A characteristic polynomial for Rydberg atoms with blockade on a square

The bonds ⟨ij⟩ are 1–2, 1–4, 2–3, 3–4. Each atom is 0 or 1 (excited, at energy δ), and bonded atoms are never both excited. Each allowed flip has amplitude −g. Enclose the lowest eigenvalue E₀ for
  (a) g = 3; δ = 4
  (b) g = 2; δ = −3

Bounds are rounded outwards (lower ones down, upper ones up). Percentages come from the rounded numbers as printed.

(a) No off-diagonal element is positive, so by Perron–Frobenius some ground state is nonnegative and has every symmetry. Up to the site permutations (1 2 3 4) and (1 3), the amplitudes (with their weights) are ψ₁ on 0000 (1), ψ₂ on 1000 (4), ψ₃ on 1010 (2). The weight w counts the configurations that share an amplitude. H is symmetric for the squared norm Σ wψ², and ⟨H⟩ = Σ wψ(Hψ)/Σ wψ². On the amplitudes, H acts as
  (Hψ)₁ = −12ψ₂
  (Hψ)₂ = −3ψ₁ + 4ψ₂ − 3ψ₃
  (Hψ)₃ = −6ψ₂ + 8ψ₃
The sums of the principal minors, size by size, are 4 + 8 = 12; −36 + 14 = −22; −288. So q(x) = det(x − H) = x³ − 12x² − 22x + 288.

Expand about a whole number just below the spectrum: q(−5 + u) = u³ − 27u² + 173u − 27. The roots u are real because H is Hermitian, and positive because the signs alternate. With cₖ the coefficient of uᵏ, Σ 1/u = −c₁/c₀ and Σ 1/u² = (c₁² − 2c₀c₂)/c₀², and each sum exceeds the term of the lowest root. Σ 1/u = 173/27 gives E₀ ≥ −4.8440 (Newton's step), and Σ 1/u² = (173² − 2·27·27)/27² gives E₀ ≥ −5 + 27/√28471 ≥ −4.8400. The quotient of the sums is a weighted mean of the roots, so E₀ ≤ −5 + 173·27/28471 ≤ −4.8359. The trial state ψ = (5, 2, 1) has Hψ = (−24, −10, −4) and ⟨H⟩ = (−120 − 80 − 8)/(25 + 16 + 2) = −208/43 ≤ −4.8372.

Hence −4.8400 ≤ E₀ ≤ −4.8372, a gap of 0.058% of the trial energy's depth below the best unsymmetrized configuration (at 0). Numerically (uncertified) E₀ ≈ −4.83996, so the upper bound has 99% of the slack.

(b) Now
  (Hψ)₁ = −8ψ₂
  (Hψ)₂ = −2ψ₁ − 3ψ₂ − 2ψ₃
  (Hψ)₃ = −4ψ₂ − 6ψ₃
The minors add to −3 − 6 = −9; −16 + 10 = −6; 96. So q(x) = x³ + 9x² − 6x − 96.

Now q(−9 + u) = u³ − 18u² + 75u − 42. Σ 1/u = 25/14 gives E₀ ≥ −8.4400, and Σ 1/u² = (75² − 2·42·18)/42² gives E₀ ≥ −9 + 42/√4113 ≥ −8.3452. Their quotient gives E₀ ≤ −9 + 75·42/4113 ≤ −8.2341. The trial state ψ = (3, 3, 5) has Hψ = (−24, −25, −42) and ⟨H⟩ = (−72 − 300 − 420)/(9 + 36 + 50) = −792/95 ≤ −8.3368.

Hence −8.3452 ≤ E₀ ≤ −8.3368, a gap of 0.36% of the trial energy's depth below the best unsymmetrized configuration (at −6). Numerically E₀ ≈ −8.33899, so the lower bound has 74% of the slack.